# A lower bound from local energies: one C–C π bond and one C–H σ bond of lithium acetylide with its C3–H bond stretched to 1.20 Å

Lithium acetylide (C₂HLi, SMILES [Li]C#C, with its heavy atoms numbered from the left), with its C3–H bond stretched from 1.06 to 1.20 Å. Bond lengths in Å: C2–C3 1.21. We keep 4 electrons in 4 atom-centred combinations of RHF/cc-pVDZ orbitals, and freeze the other 12. They are 1 = sp(C3→H), 2 = s(H), 3 = p(C2), 4 = p(C3). Only the Coulomb integrals (pp|qq) and the larger exchange integrals (pq|pq) are kept, and the mean field of the others is included in h.

H = Σ h_pq E_pq + ½ Σ (pq|rs) (E_pq E_rs − δ_qr E_ps), where E_pq = a†_p↑ a_q↑ + a†_p↓ a_q↓. It is defined by these rounded integrals, in units of 5 millihartree, with h_pq = h_qp and (pq|rs) = (qp|rs) = (rs|pq). Any others are zero.
h11 = −379, h22 = −282, h33 = −226, h44 = −316, h12 = −70, h34 = −37
(11|11) = 163, (11|22) = 97, (11|33) = 62, (11|44) = 121, (22|22) = 158, (22|33) = 41, (22|44) = 71, (33|33) = 124, (33|44) = 70, (44|44) = 120
(14|14) = 15

Proved bounds are rounded outwards, and the gaps between them come from the printed numbers. Means, estimates and other approximate numbers below are rounded one at a time, so a list of them can miss its exact total in the last digit, and one that shows as zero may just be small. The bounds and gains that are used to compare choices come from unrounded coefficients, so a proof with rounded ones can differ from them. Choices that are combined are tuned again together, so their gains do not simply add.

The aim is to bound the lowest energy E with two up and two down electrons from below, using only a guess at the sizes of the ground state's amplitudes.

## A trial state

For an upper bound use a Gutzwiller state ψ. Start from the determinant with these molecular orbitals, given as unnormalized combinations of orbitals 1 to 4:
two electrons in each of (20, 17, 0, 0) and (0, 0, 19, 20)
Expand it in occupations of the original orbitals, and multiply each term by g_p for every doubly occupied p, with g = (0.8, 0.8, 0.7, 0.7).
Let z1 be the number of electrons in orbital 1 minus one, m1 its up electrons minus its down electrons, and so on. Summing exactly over the determinants of ψ gives, after rounding,
⟨z⟩ ≈ (0.13, −0.13, −0.03, 0.03)
⟨z²⟩ ≈ (0.40, 0.40, 0.33, 0.33)
The off-diagonal elements of h contribute −205.07 to its energy and the rest of H −709.95, both rounded up, so E ≤ −915.02.

## One square for each pair of determinants

Choose any positive number u_I for each determinant I. If H connects I and J by the element t, take the vector v = u_J |I⟩ ± u_I |J⟩, with the sign of t. The nonnegative operator |t| v v†/(u_I u_J) has that same element, and has |t| u_J/u_I and |t| u_I/u_J on its diagonal. Subtracting one of these for every such pair leaves a diagonal operator, with the values
e_I = H_II − Σ_J |H_IJ| u_J/u_I, summed over J ≠ I.
So E is at least the lowest of these local energies, which is Barta's inequality. The off-diagonal elements of H are the h_pq, for an electron that moves between p and q, and the exchange integrals (pq|pq), for two opposite spins that change places or a pair that moves. Measure the local energies from −756, the lowest H_II, and write a determinant by what each orbital holds.

Taking every u = 1 gives Gershgorin's bound.

The lowest local energies are those of these determinants, and of any with the same sum:
|↑↓↓↑⟩: 0 − 2·70 − 2·37 = −214
|↑↓↑↓⟩: 15 − 2·70 − 2·37 − 15 = −214
|20↑↓⟩: 40 − 2·70 − 2·37 = −174
So E ≥ −756 − 214 = −970. The mean local energy, weighted by u², is about −75.08.
That mean is the energy of u itself when the signs are ignored, so no choice of u can give a bound above it.

## Improving the guess

Raising u for a determinant raises its own local energy and lowers its neighbours'. So u should grow where the local energy is lowest. Take u to be a product of factors g^f, like a Jastrow factor, where each f is a simple function of the occupations. These are the families to try:
- each orbital's charge: z1, z2, z3, z4
- Gutzwiller factors: z1², z2², z3², z4²
- spins across the strong hops: m1 m2, m3 m4
- charges across the strong hops: z1 z2, z3 z4
- both ends of a strong hop charged: z1² z2², z3² z4²
- other pairs of charges: z1 z3, z1 z4, z2 z3, z2 z4
- other coupled spins: m1 m4
A family is promising if it accounts for much of the variation in the local energy. So each round shows the share of its variance, weighted by u², that a least-squares fit gains from the family. But the bound depends only on the lowest local energies, so a family helps only if it tells those determinants from their neighbours. The last column is the lowest local energy with that family added, when all the g are tuned to make it highest (computed, not proved). We take the best by that column, for up to four rounds. After each choice we tune the g with a preference for values near 1, round them, and then adjust them in steps of 0.01 to raise the bound. That preference, as well as the rounding, can leave the bound below the value in the table.

## Round 1

| family | share of the variance | lowest local energy |
| --- | --- | --- |
| each orbital's charge | 6% | −214.0 |
| Gutzwiller factors | 21% | −183.6 |
| spins across the strong hops | 48% | −183.6 |
| charges across the strong hops | 34% | −187.8 |
| both ends of a strong hop charged | 0% | −183.6 |
| other pairs of charges | 69% | −214.0 |
| other coupled spins | 7% | −214.0 |

Take Gutzwiller factors. Tuning, rounding and adjusting the g gives
u = 0.93^(z1²) · 0.93^(z2²) · 0.91^(z3²) · 0.92^(z4²)

The lowest local energies are those of these determinants, and of any with the same sum, where the ratios are shown rounded:
|↑↓↑↓⟩: 15 − 140·0.865 − 74·0.837 − 15·1.000 ≈ −183.04
|20↑↓⟩: 40 − 140·1.1562 − 74·0.8372 ≈ −183.82
|2020⟩: 81 − 140·1.15620 − 74·1.19446 − 15·1.00000 ≈ −184.26
So E ≥ −756 − 184.26 = −940.26. The mean local energy, weighted by u², is about −80.96.

## Round 2

| family | share of the variance | lowest local energy |
| --- | --- | --- |
| each orbital's charge | 6% | −175.7 |
| spins across the strong hops | 41% | −183.6 |
| charges across the strong hops | 54% | −178.0 |
| both ends of a strong hop charged | 18% | −183.6 |
| other pairs of charges | 55% | −174.9 |
| other coupled spins | 9% | −183.6 |

Take other pairs of charges. Tuning, rounding and adjusting the g gives
u = 0.94^(z1²) · 0.93^(z2²) · 0.85^(z3²) · 0.85^(z4²) · 1.27^(z1 z3) · 1.24^(z1 z4) · 1.24^(z2 z3) · 1.27^(z2 z4)

The lowest local energies are those of these determinants, and of any with the same sum, where the ratios are shown rounded:
|↑↓↓↑⟩: 0 − 140·0.8742 − 74·0.7225 ≈ −175.85
|↑↓↑↓⟩: 15 − 140·0.8742 − 74·0.7225 − 15·1.0000 ≈ −175.85
|↑↓02⟩: 49 − 74·1.3841 − 70·0.9170 − 70·0.8334 ≈ −175.95
So E ≥ −756 − 175.96 = −931.96. The mean local energy, weighted by u², is about −100.06.

## Round 3

| family | share of the variance | lowest local energy |
| --- | --- | --- |
| each orbital's charge | 7% | −163.9 |
| spins across the strong hops | 41% | −174.9 |
| charges across the strong hops | 0% | −174.9 |
| both ends of a strong hop charged | 1% | −174.9 |
| other coupled spins | 10% | −174.9 |

Take each orbital's charge. Tuning, rounding and adjusting the g gives
u = 0.89^(z1²) · 0.88^(z2²) · 0.85^(z3²) · 0.85^(z4²) · 1.63^(z1 z3) · 1.57^(z1 z4) · 1.57^(z2 z3) · 1.63^(z2 z4) · 1.09^(z1) · 0.92^(z2) · 0.96^(z3) · 1.04^(z4)

The lowest local energies are those of these determinants, and of any with the same sum, where the ratios are shown rounded:
|↑↓↓↑⟩: 0 − 70·0.92792 − 70·0.66105 − 37·0.78271 − 37·0.66692 ≈ −164.86
|↑↓↑↓⟩: 15 − 70·0.92792 − 70·0.66105 − 37·0.78271 − 37·0.66692 − 15·1.00000 ≈ −164.86
|0202⟩: 122 − 140·1.40343 − 74·1.18529 − 15·0.15561 ≈ −164.53
So E ≥ −756 − 164.87 = −920.87. The mean local energy, weighted by u², is about −112.97.

## Round 4

| family | share of the variance | lowest local energy |
| --- | --- | --- |
| spins across the strong hops | 51% | −163.9 |
| charges across the strong hops | 0% | −163.9 |
| both ends of a strong hop charged | 1% | −163.9 |
| other coupled spins | 12% | −163.9 |

None of these beats the previous table's best by more than 2 millihartree, so stop.

## Where the slack is

The bound is about 5.85 below the upper bound. In ψ the squares account for 3.42 of that, and local energies above the lowest for 2.43. A perfect u would give about −915.69 (computed, not proved), which is the lowest energy if every off-diagonal element of H is made negative. That is E itself, to these digits, so the fermions' signs cost nothing here.

## Result

So −920.87 ≤ E ≤ −915.02 is proved for this Hamiltonian. The window is 5.85 wide (about 29 millihartree). Diagonalizing in floating point gives E ≈ −915.69, which isn't part of the proof.

# The same method for 7 electrons in 5 orbitals of CuNO⁺ with its N–O bond stretched to 1.55 Å

CuNO⁺, with its N–O bond stretched from 1.17 to 1.55 Å. It lies along z. We keep 7 electrons in 5 atom-centred combinations of ROHF/def2-SVP orbitals of the doublet, and freeze the other 36. They are 1 = s(N), 2 = px(O), 3 = py(N), 4 = py(O), 5 = px(N). Only the Coulomb integrals (pp|qq) and the larger exchange integrals (pq|pq) are kept, and the mean field of the others is included in h.

H = Σ h_pq E_pq + ½ Σ (pq|rs) (E_pq E_rs − δ_qr E_ps), where E_pq = a†_p↑ a_q↑ + a†_p↓ a_q↓. It is defined by these rounded integrals, in units of 10 millihartree, with h_pq = h_qp and (pq|rs) = (qp|rs) = (rs|pq). Any others are zero.
h11 = −397, h22 = −352, h33 = −353, h44 = −348, h55 = −353, h25 = −7, h34 = −8
(11|11) = 73, (11|22) = 27, (11|33) = 65, (11|44) = 28, (11|55) = 65, (22|22) = 82, (22|33) = 31, (22|44) = 72, (22|55) = 31, (33|33) = 70, (33|44) = 31, (33|55) = 63, (44|44) = 78, (44|55) = 30, (55|55) = 70
(13|13) = 11, (15|15) = 11, (24|24) = 4, (35|35) = 3

The aim is to bound the lowest energy E with four up and three down electrons from below, using only a guess at the sizes of the ground state's amplitudes.

## A trial state

For an upper bound use a Gutzwiller state ψ. Start from the determinant with these molecular orbitals, given as unnormalized combinations of orbitals 1 to 5:
two electrons in each of (1, 0, 0, 0, 0), (0, 5, 0, 0, 1) and (0, 0, 4, 5, 0)
one up electron in (0, −1, 0, 0, 5)
Expand it in occupations of the original orbitals, and multiply each term by g_p for every doubly occupied p, with g = (1, 1, 0.3, 0.3, 1).
Summing exactly over the determinants of ψ gives, after rounding,
⟨z⟩ ≈ (1.00, 0.96, −0.04, 0.04, 0.04)
⟨z²⟩ ≈ (1.00, 0.96, 0.09, 0.09, 0.04)
The off-diagonal elements of h contribute −11.64 to its energy and the rest of H −1603.37, both rounded up, so E ≤ −1615.01.

## One square for each pair of determinants

The off-diagonal elements of H are the h_pq, for an electron that moves between p and q, and the exchange integrals (pq|pq), for two opposite spins that change places or a pair that moves. Measure the local energies from −1610, the lowest H_II, and write a determinant by what each orbital holds.

Taking every u = 1 gives Gershgorin's bound.

The lowest local energies are those of these determinants, and of any with the same sum:
|22↑↓↑⟩: 0 − 2·8 − 7 = −23
|2↑022⟩: 9 − 2·8 − 11 − 7 − 3 = −28
|222↑0⟩: 11 − 2·7 − 11 − 8 − 3 = −25
So E ≥ −1610 − 28 = −1638. The mean local energy, weighted by u², is about 40.76.

## Improving the guess

Take u to be a product of factors g^f, like a Jastrow factor, where each f is a simple function of the occupations. These are the families to try:
- each orbital's charge: z1, z2, z3, z4, z5
- Gutzwiller factors: z1², z2², z3², z4², z5²
- each orbital's spin: m1, m2, m3, m4, m5
- spins across the strong hops: m2 m5, m3 m4
- charges across the strong hops: z2 z5, z3 z4
- both ends of a strong hop charged: z2² z5², z3² z4²
- other pairs of charges: z1 z3, z1 z5, z2 z3, z2 z4, z3 z5
- other coupled spins: m1 m3, m1 m5, m2 m4, m3 m5
The last column is the lowest local energy with that family added, when all the g are tuned to make it highest (computed, not proved).

## Round 1

| family | share of the variance | lowest local energy |
| --- | --- | --- |
| each orbital's charge | 59% | −20.8 |
| Gutzwiller factors | 28% | −25.6 |
| each orbital's spin | 1% | −26.1 |
| spins across the strong hops | 4% | −26.1 |
| charges across the strong hops | 2% | −24.4 |
| both ends of a strong hop charged | 12% | −25.7 |
| other pairs of charges | 45% | −18.4 |
| other coupled spins | 1% | −28.0 |

Take other pairs of charges. Tuning, rounding and adjusting the g gives
u = 0.58^(z1 z3) · 0.35^(z1 z5) · 0.83^(z2 z3) · 0.48^(z2 z4) · 0.36^(z3 z5)

The lowest local energies are those of these determinants, and of any with the same sum, where the ratios are shown rounded:
|22↑↓↑⟩: 0 − 8·1.00292 − 8·0.99709 − 7·0.35000 ≈ −18.45
|22↓↑↑⟩: 3 − 8·1.00292 − 8·0.99709 − 3·1.00000 − 7·0.35000 ≈ −18.45
|2↑022⟩: 9 − 11·1.0580 − 3·2.7461 − 7·0.5948 − 16·0.2088 ≈ −18.38
So E ≥ −1610 − 18.46 = −1628.46. The mean local energy, weighted by u², is about 20.57.

## Round 2

| family | share of the variance | lowest local energy |
| --- | --- | --- |
| each orbital's charge | 47% | −17.3 |
| Gutzwiller factors | 30% | −10.4 |
| each orbital's spin | 4% | −18.1 |
| spins across the strong hops | 3% | −12.0 |
| charges across the strong hops | 8% | −14.6 |
| both ends of a strong hop charged | 21% | −11.6 |
| other coupled spins | 1% | −18.4 |

Take Gutzwiller factors. Tuning, rounding and adjusting the g gives
u = 0.74^(z1 z3) · 0.87^(z1 z5) · 0.98^(z2 z3) · 0.87^(z2 z4) · 0.38^(z3 z5) · 1.06^(z2²) · 0.57^(z3²) · 0.83^(z4²) · 0.5^(z5²)

The lowest local energies are those of these determinants, and of any with the same sum, where the ratios are shown rounded:
|22↑↓↑⟩: 0 − 8·0.568 − 8·0.394 − 7·0.410 ≈ −10.57
|22↓↑↑⟩: 3 − 8·0.568 − 8·0.394 − 3·1.000 − 7·0.410 ≈ −10.57
|2↑022⟩: 9 − 16·0.594 − 7·0.822 − 3·0.723 − 11·0.191 ≈ −10.53
So E ≥ −1610 − 10.57 = −1620.57. The mean local energy, weighted by u², is about 20.77.

## Round 3

| family | share of the variance | lowest local energy |
| --- | --- | --- |
| each orbital's charge | 30% | −9.7 |
| each orbital's spin | 0% | −10.2 |
| spins across the strong hops | 0% | −10.4 |
| charges across the strong hops | 19% | −9.7 |
| both ends of a strong hop charged | 2% | −10.4 |
| other coupled spins | 0% | −10.4 |

Take each orbital's charge. Tuning, rounding and adjusting the g gives
u = 0.76^(z1 z3) · 0.77^(z1 z5) · 1.61^(z2 z3) · 0.72^(z2 z4) · 0.72^(z3 z5) · 0.81^(z2²) · 0.68^(z3²) · 0.65^(z4²) · 0.62^(z5²) · 1.42^(z1) · 1.4^(z2) · 0.54^(z3) · 0.98^(z4) · 0.95^(z5)

The lowest local energies are those of these determinants, and of any with the same sum, where the ratios are shown rounded:
|22↑↓↑⟩: 0 − 8·0.472 − 8·0.414 − 7·0.400 ≈ −9.89
|2↓↑2↑⟩: 1 − 7·0.69203 − 8·0.43810 − 7·0.36444 ≈ −9.90
|2↑↑2↓⟩: 4 − 7·0.69203 − 8·0.43810 − 3·1.00000 − 7·0.36444 ≈ −9.90
So E ≥ −1610 − 9.91 = −1619.91. The mean local energy, weighted by u², is about 8.34.

## Round 4

| family | share of the variance | lowest local energy |
| --- | --- | --- |
| each orbital's spin | 0% | −9.4 |
| spins across the strong hops | 1% | −9.7 |
| charges across the strong hops | 1% | −9.7 |
| both ends of a strong hop charged | 0% | −9.7 |
| other coupled spins | 0% | −9.7 |

Take each orbital's spin. Tuning, rounding and adjusting the g gives
u = 0.81^(z1 z3) · 0.76^(z1 z5) · 1.61^(z2 z3) · 0.7^(z2 z4) · 0.73^(z3 z5) · 0.85^(z2²) · 0.7^(z3²) · 0.65^(z4²) · 0.54^(z5²) · 1.46^(z1) · 1.19^(z2) · 0.56^(z3) · 1.12^(z4) · 0.91^(z5) · 1.23^(m2) · 0.89^(m3) · 0.83^(m4) · 1.1^(m5)

The lowest local energies are those of these determinants, and of any with the same sum, where the ratios are shown rounded:
|22↑↓↑⟩: 0 − 8·0.456 − 8·0.395 − 7·0.413 ≈ −9.70
|22↓↑↑⟩: 3 − 8·0.524 − 8·0.454 − 7·0.413 − 3·0.655 ≈ −9.68
|2↑↑2↓⟩: 4 − 3·1.53 − 7·0.49 − 8·0.41 − 7·0.34 ≈ −9.68
So E ≥ −1610 − 9.7 = −1619.7. The mean local energy, weighted by u², is about 6.88.

## Where the slack is

The bound is about 4.69 below the upper bound. In ψ the squares account for 3.31 of that, and local energies above the lowest for 1.38. A perfect u would give about −1616.61 (computed, not proved), which is the lowest energy if every off-diagonal element of H is made negative. The rest of the way to E is the price of ignoring the signs, which can't all be favourable around every loop of moves.

## Result

So −1619.70 ≤ E ≤ −1615.01 is proved for this Hamiltonian. The window is 4.69 wide (about 47 millihartree). Diagonalizing in floating point gives E ≈ −1616.48, which isn't part of the proof.

# The same method for 7 electrons in 6 orbitals of BeF at 1.90 Å

BeF, with its nuclei 1.90 Å apart along z. We keep 7 electrons in 6 atom-centred combinations of ROHF/cc-pVDZ orbitals of the doublet, and freeze the other 6. They are 1 = sp(Be→F), 2 = sp(F→Be), 3 = px(F), 4 = py(F), 5 = sp(Be), 6 = px(Be). Only the Coulomb integrals (pp|qq) and the larger exchange integrals (pq|pq) are kept, and the mean field of the others is included in h. Off-diagonal elements of h that are smaller than 20 millihartree are dropped.

H = Σ h_pq E_pq + ½ Σ (pq|rs) (E_pq E_rs − δ_qr E_ps), where E_pq = a†_p↑ a_q↑ + a†_p↓ a_q↓. It is defined by these rounded integrals, in units of 10 millihartree, with h_pq = h_qp and (pq|rs) = (qp|rs) = (rs|pq). Any others are zero.
h11 = −236, h22 = −504, h33 = −454, h44 = −448, h55 = −161, h66 = −175, h12 = −25, h15 = −7, h36 = −5
(11|11) = 43, (11|22) = 40, (11|33) = 35, (11|44) = 35, (11|55) = 30, (11|66) = 34, (22|22) = 107, (22|33) = 83, (22|44) = 82, (22|55) = 21, (22|66) = 27, (33|33) = 88, (33|44) = 78, (33|55) = 19, (33|66) = 24, (44|44) = 85, (44|55) = 19, (44|66) = 24, (55|55) = 43, (55|66) = 34, (66|66) = 37
(16|16) = 4, (23|23) = 8, (24|24) = 8, (34|34) = 4, (56|56) = 5

The aim is to bound the lowest energy E with four up and three down electrons from below, using only a guess at the sizes of the ground state's amplitudes.

## A trial state

For an upper bound use a Gutzwiller state ψ. Start from the determinant with these molecular orbitals, given as unnormalized combinations of orbitals 1 to 6:
two electrons in each of (6, 20, 0, 0, 1, 0), (0, 0, 10, 0, 0, 1) and (0, 0, 0, 1, 0, 0)
one up electron in (3, −2, 0, 0, 20, 0)
Expand it in occupations of the original orbitals, and multiply each term by g_p for every doubly occupied p, with g = (1, 0.65, 0.75, 0.75, 0.7, 0.75).
Summing exactly over the determinants of ψ gives, after rounding,
⟨z⟩ ≈ (−0.66, 0.69, 0.97, 1.00, −0.02, −0.97)
⟨z²⟩ ≈ (0.70, 0.71, 0.97, 1.00, 0.03, 0.97)
The off-diagonal elements of h contribute −40.46 to its energy and the rest of H −1629.00, both rounded up, so E ≤ −1669.46.

## One square for each pair of determinants

The off-diagonal elements of H are the h_pq, for an electron that moves between p and q, and the exchange integrals (pq|pq), for two opposite spins that change places or a pair that moves. Measure the local energies from −1643, the lowest H_II, and write a determinant by what each orbital holds.

Taking every u = 1 gives Gershgorin's bound.

The lowest local energies are those of these determinants, and of any with the same sum:
|0222↑0⟩: 0 − 2·25 − 2·5 − 7 = −67
|022↑20⟩: 17 − 2·25 − 3·5 − 2·7 = −62
|02↑220⟩: 18 − 2·25 − 2·7 − 2·5 = −56
So E ≥ −1643 − 67 = −1710. The mean local energy, weighted by u², is about 142.05.

## Improving the guess

Take u to be a product of factors g^f, like a Jastrow factor, where each f is a simple function of the occupations. These are the families to try:
- each orbital's charge: z1, z2, z3, z4, z5, z6
- Gutzwiller factors: z1², z2², z3², z4², z5², z6²
- each orbital's spin: m1, m2, m3, m4, m5, m6
- spins across the strong hops: m1 m2
- charges across the strong hops: z1 z2
- both ends of a strong hop charged: z1² z2²
- other pairs of charges: z1 z3, z1 z4, z1 z6, z2 z3, z2 z4, z3 z4
- other coupled spins: m1 m5, m1 m6, m2 m3, m2 m4, m3 m4, m3 m6, m5 m6
The last column is the lowest local energy with that family added, when all the g are tuned to make it highest (computed, not proved).

## Round 1

| family | share of the variance | lowest local energy |
| --- | --- | --- |
| each orbital's charge | 91% | −38.0 |
| Gutzwiller factors | 8% | −46.4 |
| each orbital's spin | 0% | −64.1 |
| spins across the strong hops | 1% | −56.0 |
| charges across the strong hops | 0% | −53.5 |
| both ends of a strong hop charged | 0% | −53.5 |
| other pairs of charges | 24% | −41.8 |
| other coupled spins | 1% | −62.8 |

Take each orbital's charge. Tuning, rounding and adjusting the g gives
u = 0.76^(z1) · 1.26^(z2) · 1.94^(z3) · 1.04^(z5) · 0.53^(z6)

The lowest local energies are those of these determinants, and of any with the same sum, where the ratios are shown rounded:
|0222↑0⟩: 0 − 50·0.6032 − 7·0.7308 − 10·0.2732 ≈ −38.01
|02↑2↑↓⟩: 22 − 50·0.6032 − 5·3.6604 − 7·0.7308 − 5·1.0000 − 5·0.2732 ≈ −37.94
|↓↑22↑0⟩: 36 − 25·1.658 − 25·0.603 − 7·1.368 − 7·0.731 − 10·0.273 ≈ −37.95
So E ≥ −1643 − 38.01 = −1681.01. The mean local energy, weighted by u², is about 45.95.

## Round 2

| family | share of the variance | lowest local energy |
| --- | --- | --- |
| Gutzwiller factors | 4% | −31.2 |
| each orbital's spin | 1% | −31.8 |
| spins across the strong hops | 3% | −33.8 |
| charges across the strong hops | 0% | −36.0 |
| both ends of a strong hop charged | 0% | −35.9 |
| other pairs of charges | 7% | −36.7 |
| other coupled spins | 1% | −33.9 |

Take Gutzwiller factors. Tuning, rounding and adjusting the g gives
u = 0.56^(z1) · 1.26^(z2) · 2.12^(z3) · 1.66^(z4) · 0.84^(z5) · 0.48^(z6) · 1.05^(z1²) · 0.8^(z2²) · 0.92^(z3²) · 0.51^(z5²) · 0.92^(z6²)

The lowest local energies are those of these determinants, and of any with the same sum, where the ratios are shown rounded:
|0222↑0⟩: 0 − 50·0.529 − 10·0.268 − 7·0.324 ≈ −31.40
|02↑2↑↓⟩: 22 − 50·0.529 − 5·3.738 − 5·1.000 − 7·0.324 − 5·0.192 ≈ −31.37
|↓↑22↑0⟩: 36 − 25·1.890 − 25·0.373 − 7·0.803 − 10·0.268 − 7·0.357 ≈ −31.38
So E ≥ −1643 − 31.4 = −1674.4. The mean local energy, weighted by u², is about 11.33.

## Round 3

| family | share of the variance | lowest local energy |
| --- | --- | --- |
| each orbital's spin | 2% | −30.0 |
| spins across the strong hops | 9% | −29.4 |
| charges across the strong hops | 3% | −30.0 |
| both ends of a strong hop charged | 1% | −29.3 |
| other pairs of charges | 15% | −28.5 |
| other coupled spins | 2% | −30.0 |

Take other pairs of charges. Tuning, rounding and adjusting the g gives
u = 0.49^(z1) · 2.28^(z2) · 1.97^(z3) · 1.49^(z4) · 0.65^(z5) · 0.46^(z6) · 1.16^(z1²) · 0.69^(z2²) · 1.05^(z3²) · 0.33^(z5²) · 1.1^(z6²) · 1.03^(z1 z3) · 1.34^(z1 z4) · 1.25^(z1 z6) · 0.59^(z2 z3) · 1.35^(z3 z4)

The lowest local energies are those of these determinants, and of any with the same sum, where the ratios are shown rounded:
|0222↑0⟩: 0 − 50·0.5025 − 10·0.2091 − 7·0.2368 ≈ −28.87
|022↑20⟩: 17 − 14·1.6227 − 50·0.3750 − 10·0.2823 − 5·0.3205 ≈ −28.89
|↑2↑20↓⟩: 33 − 7·3.4798 − 5·3.9398 − 25·0.4841 − 4·1.0000 − 5·0.3386 ≈ −28.85
So E ≥ −1643 − 28.9 = −1671.9. The mean local energy, weighted by u², is about 0.27.

## Round 4

| family | share of the variance | lowest local energy |
| --- | --- | --- |
| each orbital's spin | 6% | −27.4 |
| spins across the strong hops | 15% | −27.7 |
| charges across the strong hops | 2% | −28.2 |
| both ends of a strong hop charged | 1% | −27.9 |
| other coupled spins | 3% | −27.7 |

Take each orbital's spin. Tuning, rounding and adjusting the g gives
u = 0.53^(z1) · 2.08^(z2) · 1.99^(z3) · 1.24^(z4) · 0.64^(z5) · 0.57^(z6) · 1.07^(z1²) · 0.76^(z2²) · 0.99^(z3²) · 0.51^(z5²) · 1.1^(z6²) · 0.99^(z1 z3) · 1.47^(z1 z4) · 1.36^(z1 z6) · 0.57^(z2 z3) · 1.22^(z2 z4) · 1.59^(z3 z4) · 0.83^(m1) · 0.86^(m2) · 0.9^(m3) · 1.62^(m5) · 0.96^(m6)

The lowest local energies are those of these determinants, and of any with the same sum, where the ratios are shown rounded:
|0222↑0⟩: 0 − 25·0.49959 − 25·0.46534 − 7·0.21640 − 5·0.22534 − 5·0.19806 ≈ −27.76
|022↑↓↑⟩: 21 − 5·2.848 − 25·0.564 − 25·0.525 − 7·0.763 − 5·0.381 ≈ −27.71
|02↑202⟩: 38 − 5·4.1728 − 25·0.5320 − 25·0.4956 − 5·2.3318 − 4·1.8683 ≈ −27.69
So E ≥ −1643 − 27.76 = −1670.76. The mean local energy, weighted by u², is about −1.17.

## Where the slack is

The bound is about 1.30 below the upper bound. In ψ the squares account for 0.79 of that, and local energies above the lowest for 0.51. A perfect u would give about −1669.73 (computed, not proved), which is the lowest energy if every off-diagonal element of H is made negative. That is E itself, to these digits, so the fermions' signs cost nothing here.

## Result

So −1670.76 ≤ E ≤ −1669.46 is proved for this Hamiltonian. The window is 1.30 wide (about 13 millihartree). Diagonalizing in floating point gives E ≈ −1669.73, which isn't part of the proof.